Free energy of the monomer–dimer model on the square lattice

Each edge of the infinite square lattice is empty (0) or carries a bond (1). A vertex has Boltzmann weight 3 with no bond; 1 with one bond; and is otherwise forbidden. Bound κ = lim Z^(1/N), where Z sums these weights on a rectangle of N vertices, with the outgoing edges free. The free energy per vertex is −kT ln κ.

Bounds are rounded outwards (lower ones down, upper ones up), and the gaps between them come from the printed numbers.

Let λₙ and μₙ be the growth factors of Z per row on an open strip and on a cylinder, with rows of n vertices. Building Z column by column instead uses a matrix S that is symmetric, because the weights are mirror symmetric. Rayleigh's principle for S, with half of a strip as trial vector, gives κ^(n−m) ≥ λₙ/λₘ for even m < n, and tr Sⁿ gives κⁿ ≤ μₙ for even n (Calkin–Wilf).

Each growth factor is the top eigenvalue of a transfer matrix T, in which a row stands for the n edges that lead to the next. Rows equivalent under spatial symmetry form one class. Entry (i, j) sums the weights of all rows of class j that can follow one of class i. Rows that are forbidden, or that nothing can follow, are left out.

With no vertices a row is one free edge, so λ₀ = 2.
Strip of 1, on 0, 1: T = [5 1; 1 0], so λ₁ = (5 + √29)/2 ≈ 5.1926.
Strip of 2, on 00, 01, 11: T = [17 8 1; 4 1 0; 1 0 0] has the characteristic factor x³ − 18x² − 16x + 1, so λ₂ ≈ 18.846.
Cylinder of 2, joined both ways round, on 00, 01, 11: T = [11 6 1; 3 1 0; 1 0 0] has the characteristic factor x³ − 12x² − 8x + 1, so μ₂ ≈ 12.627.
Strip of 3, on 000, 001, 010, 011, 101, 111: T = [56 26 16 8 3 1; 13 3 4 1 0 0; 16 8 0 0 1 0; 4 1 0 0 0 0; 3 0 1 0 0 0; 1 0 0 0 0 0] maps (267, 59, 71, 17, 13, 4) to (17801, 3949, 4757, 1127, 872, 267), so 1127/17 ≤ λ₃ ≤ 872/13. Numerically, λ₃ ≈ 66.710.
Cylinder of 3, on 000, 001, 011, 111: T = [36 30 9 1; 10 6 1 0; 3 1 0 0; 1 0 0 0] maps (177, 46, 13, 4) to (7873, 2059, 577, 177), so 177/4 ≤ μ₃ ≤ 2059/46. Numerically, μ₃ ≈ 44.526.
Strip of 4, on 0000, 0001, 0010, 0011, 0101, 0110, 0111, 1001, 1011, 1111: T = [185 86 104 26 24 16 8 10 6 1; 43 10 25 3 3 4 1 0 0 0; 52 25 16 4 4 0 0 3 1 0; 13 3 4 1 0 0 0 0 0 0; 12 3 4 0 1 0 0 0 0 0; 16 8 0 0 0 0 0 1 0 0; 4 1 0 0 0 0 0 0 0 0; 10 0 6 0 0 1 0 0 0 0; 3 0 1 0 0 0 0 0 0 0; 1 0 0 0 0 0 0 0 0 0], so λ₄ ≈ 236.49.
Cylinder of 4, on 0000, 0001, 0011, 0101, 0111, 1111: T = [119 132 40 18 12 1; 33 29 6 3 1 0; 10 6 1 0 0 0; 9 6 0 1 0 0; 3 1 0 0 0 0; 1 0 0 0 0 0], so μ₄ ≈ 157.89.

Each eigenvalue lies between a Rayleigh quotient and the largest ratio (Tv)ᵢ/vᵢ of a positive vector (Collatz–Wielandt), and what follows uses those enclosures unrounded, or the exact values. The table takes the best m, and gives the least gap so far in ln κ over the estimated entropy, Δ ≈ 0.453 per vertex.
n | m | κ ≥ | κ ≤ | gap/Δ | time
1 | 0 | 2.5962 | – | – | <0.01 s
2 | 0 | 3.0697 | 3.5535 | 32% | <0.01 s
3 | 2 | 3.5397 | – | 0.86% | <0.01 s
4 | 2 | 3.5423 | 3.5448 | 0.16% | <0.01 s
5 | 4 | 3.544747 | – | 0.0033% | <0.01 s
6 | 4 | 3.5447570 | 3.5447660 | 0.00056% | <0.01 s
7 | 6 | 3.54476579 | – | 1.3×10⁻⁵% | <0.01 s
8 | 6 | 3.544765830 | 3.544765864 | 2.1×10⁻⁶% | <0.01 s

Parity matters here: λ₂/λ₁ = 3.629 exceeds κ and μ₃^(1/3) = 3.54435 is below κ.

Altogether 1.2654721013 ≤ ln κ ≤ 1.2654721110. With all weights raised to the powers 1 ∓ 0.0002, μ₈ gives κ ≤ 3.544189818 and κ ≤ 3.545342059. As ln κ is convex in that power, chords to κ ≥ 3.544765830 bound its slope, the mean log weight per vertex: 0.81254 ≤ ⟨ln w⟩ ≤ 0.81273. So the entropy has 0.45274 ≤ ln κ − ⟨ln w⟩ ≤ 0.45294.